An electron in an island with two mirror planes and 7 facets

In nm, the crystal is cut out by z ≥ 0, y + z ≤ 4 and x + y + z ≤ 5, with their images under sign changes of x and y. Bound the lowest eigenvalue λ of the continuum −∇² with hard walls, and the confinement energy 38.1λ/m meV for an effective mass of m = 0.13 electron masses.

Bounds are rounded outwards (lower ones down, upper ones up). Gaps, percentages and energies in meV come from the printed bounds.

facet | copies | corners | area | distance from (0, 0, 2) | copies×area/distance
z = 0 | 1 | (−1, −4, 0), (1, −4, 0), (5, 0, 0), (1, 4, 0), (−1, 4, 0), (−5, 0, 0) | 48 | 2 | 24
y + z = 4 | 2 | (−1, 4, 0), (−1, 0, 4), (1, 0, 4), (1, 4, 0) | 8√2 | √2 | 16
x + y + z = 5 | 4 | (5, 0, 0), (1, 4, 0), (1, 0, 4) | 8√3 | √3 | 32

The volume is 32 + 32/3 + 32 = 224/3, and a ball of that volume has a lower level (Faber–Krahn), so λ ≥ 1.446. A trial state that is constant on scaled copies of the surface gives λ ≤ π²Σ(area/distance)/(3×volume) ≈ π²×72.000/(3×74.667), at most 3.173.

The section at height z has the area S = 48 − 20z + 2z² for 0 ≤ z ≤ 4. By Faber–Krahn in the plane it costs at least V = (2.4048255…)²π/S, so the lowest level of −f″ + Vf is a lower bound. With each slab's least V, integrate −f″ + Vf = 1.7f downwards from f(4) = 0:

down to z | largest S | V ≥ | −f′/f
3.75 | 1.125 | 16.1 | 5.13
3.5 | 2.500 | 7.26 | 2.96
3.25 | 4.125 | 4.40 | 2.12
3 | 6.000 | 3.02 | 1.61
2.75 | 8.125 | 2.23 | 1.24
2.5 | 10.50 | 1.73 | 0.955
2.25 | 13.13 | 1.38 | 0.705
2 | 16.00 | 1.13 | 0.476
1.75 | 19.13 | 0.949 | 0.255
1.5 | 22.50 | 0.807 | 0.025
1.25 | 26.13 | 0.695 | −0.230
1 | 30.00 | 0.605 | −0.542
0.75 | 34.13 | 0.532 | −0.977
0.5 | 38.50 | 0.471 | −1.72
0.25 | 43.13 | 0.421 | −3.68
0 | 48.00 | 0.378 | −77

With no node, λ ≥ 1.7. Among states even under x → −x and y → −y, Liu's Crouzeix–Raviart bound (11699 faces) puts the first two levels above 1.86 and 3.69. Given the second, Lehmann–Goerisch turns each Ritz upper bound into a lower one, here with polynomials on 79 tetrahedra:

degree | functions | lower | upper | gap/upper | time
2 | 83 | 1.99 | 2.12 | 6.1% | 20 ms
3 | 304 | 2.0596 | 2.0645 | 0.24% | 50 ms
4 | 750 | 2.06207 | 2.06257 | 0.024% | 0.1 s
6 | 2633 | 2.062337 | 2.062396 | 0.0029% | 0.7 s

With 2.062337 ≤ λ ≤ 2.062396, the energy is 604.423 to 604.441 meV, of which Faber–Krahn proves 70% and the slices 82%. The lowest level that is odd under x → −x lies in [3.3508, 3.3524], by the same method, so it is 377.60 to 378.09 meV higher. The lowest level that is odd under y → −y lies in [3.7313, 3.7347], by the same method, so it is 489.1 to 490.2 meV higher.